Quantum bond vibrations in a C₃₀H₁₈ skeleton with seven six-membered rings

In a Su–Schrieffer–Heeger model without Coulomb terms, 30 π electrons in all, each of spin ½, move on 30 carbon atoms, bonded along 1–2–3–4–5–6–7–8–9–10–11–12–13–14–15–16–17–18–19–20–21–22–1, 3–20, 6–19, 7–26–25–24–23–8, 9–18, 12–17, 23–30–29–28–27–24. The one-electron matrix h has −t on each of the 36 bonds, and each t is the coordinate of its own untruncated oscillator, with the potential (t − 1)²/κ and the quantum ω. In units of an unstrained bond's hopping, κ = 0.4 and ω = 0.1. Enclose the ground energy E, counted from the free oscillators' zero-point energy.

Bounds are rounded outwards (lower ones down, upper ones up), and both terms of a bond's energy are rounded so as to lower it. The tables' gaps come from the printed numbers.

At t = 1, det(x + h) = (x − 1)(x + 1)(x²⁸ − 35x²⁶ + 541x²⁴ − 4885x²² + 28724x²⁰ − 116066x¹⁸ + 331416x¹⁶ − 677005x¹⁴ + 989984x¹² − 1025872x¹⁰ + 736890x⁸ − 353184x⁶ + 105916x⁴ − 17645x² + 1225). The occupied Hückel levels are −2.628, −2.307, −2.259, −1.931, −1.703, −1.561, −1.448, −1.355, −1.236, −1.116, −1.000, −0.859, −0.774, −0.576, −0.480, which give −42.466. A Lewis structure that doubles 1–22, 2–3, 4–5, 6–19, 7–8, 9–18, 10–11, 12–17, 13–14, 15–16, 20–21, 23–30, 24–27, 25–26, 28–29, at t = 1.4, gives E ≤ −15·2.4 = −36.

At any geometry the electrons' energy is at least −tr|X|, with X = h − μ, and tr|X| ≤ tr(A + XA⁻¹X)/2 for every matrix A > 0. That is quadratic in the t's, so H lies above a set of softened harmonic oscillators. For μ = 0 and a diagonal A, each atom adds −A/2. A bond gains −ct², with c the mean of 1/A on its two atoms, and its ground energy is −c/(1 − κc) + (ω/2)(√(1 − κc) − 1).
A = 2, as in McClelland's bound, gives E ≥ −30·1 − 36(0.625 + 0.0053) = −52.6908. Better, take A = 1.8 on the 18 atoms with two bonds and 2.2 on the twelve atoms with three bonds:
twelve bonds of type 2–2: c = 5/9, 1 − κc = 7/9, energy −0.7143 − 0.006
twelve bonds of type 2–3: c = 50/99, 1 − κc = 79/99, energy −0.633 − 0.0054
twelve bonds of type 3–3: c = 5/11, 1 − κc = 9/11, energy −0.5556 − 0.0048
So E ≥ −(18·1.8 + 12·2.2)/2 − 12·0.7203 − 12·0.6384 − 12·0.5604 = −52.4292.

From above, relaxing the bonds to t = 1 + κp, with p the bond order, moves the levels to −3.20, −2.84, −2.79, −2.39, −2.12, −1.95, −1.81, −1.68, −1.52, −1.38, −1.24, −1.07, −1.00, −0.74, −0.63, at an elastic cost of 5.138. From the unrounded levels, that determinant gives E ≤ −47.593, and mixing in states with one phonon and one electron–hole pair gives E ≤ −47.666 (80 ms). The unrounded levels' HOMO–LUMO gap goes from 0.960 to 1.269. The tables give upper minus lower bound relative to the upper bound's gain over Hückel, here 5.200. The choice A = |X|, with μ at the Fermi level, makes the inequality exact at one geometry. At the relaxed one its diagonal is 1.68, 1.62, 1.97, 1.62, 1.64, 1.92, 1.92, 1.88, 1.92, 1.64, 1.62, 1.97, 1.62, 1.68, 1.68, 1.63, 1.94, 1.88, 1.89, 1.94, 1.63, 1.67, 1.94, 1.97, 1.62, 1.64, 1.62, 1.68, 1.68, 1.63. The first two rows are worked above, and each later bound is a separate certificate with a full matrix A.
A | E ≥ | gap
a number | −52.6908 | 97%
by number of bonds | −52.4292 | 92%
|X| with every t ≈ 1.24 | −47.908 | 4.7%
|X| at the relaxed geometry | −47.868 | 3.9%
optimized (20 ms) | −47.866 | 3.8%

At the relaxed geometry the comparison potential touches the true one and is convex, so for classical nuclei that geometry is the global minimum (to 10⁻⁶ in energy). The optimized A leaves frequencies of 0.80 to 0.91 times ω. Against the determinant it loses 0.273, 0.64% of that in the potential's minimum and 99.36% in zero-point energy, while the phonon admixture gains 0.073. Uncertified:
bonds | Hückel p | relaxed t | mean t in the lower bound
1–2, 13–14, 15–16, 21–22, 27–28, 29–30 | 0.71 | 1.29 | 1.29
1–22, 14–15, 28–29 | 0.62 | 1.24 | 1.24
2–3, 12–13, 24–27 | 0.57 | 1.23 | 1.22
3–4, 11–12, 24–25 | 0.52 | 1.20 | 1.20
3–20, 12–17, 23–24 | 0.53 | 1.22 | 1.22
4–5 | 0.75 | 1.31 | 1.30
5–6, 7–26, 9–10 | 0.54 | 1.21 | 1.21
6–7 | 0.46 | 1.18 | 1.18
6–19, 7–8, 9–18 | 0.58 | 1.24 | 1.24
8–9 | 0.48 | 1.19 | 1.19
8–23, 17–18, 18–19, 19–20 | 0.49 | 1.19 | 1.19
10–11, 25–26 | 0.75 | 1.31 | 1.31
16–17, 20–21, 23–30 | 0.58 | 1.23 | 1.23

one change | range of relaxed t | E ≥, relaxed A | E ≥, optimized A | E ≤ | gap
ω = 0.03 | as above | −47.676 | −47.676 | −47.616 | 1.2%
ω = 0.3 | as above | −48.415 | −48.400 | −47.790 | 11%
ω = 0.5 | as above | −48.962 | −48.921 | −47.894 | 19%
ω = 1 | as above | −50.331 | −50.179 | −48.098 | 37%
κ = 0.1 | 1.05 to 1.08 | −43.822 | −43.822 | −43.767 | 4.2%
κ = 0.2 | 1.09 to 1.15 | −45.174 | −45.174 | −45.067 | 4.1%
κ = 0.3 | 1.14 to 1.23 | −46.522 | −46.521 | −46.367 | 3.9%
κ = 1.2 | 1.53 to 1.97 | −58.573 | −58.565 | −58.068 | 3.2%
κ = 1.5 | 1.65 to 2.23 | −62.579 | −62.569 | −61.983 | 3.0%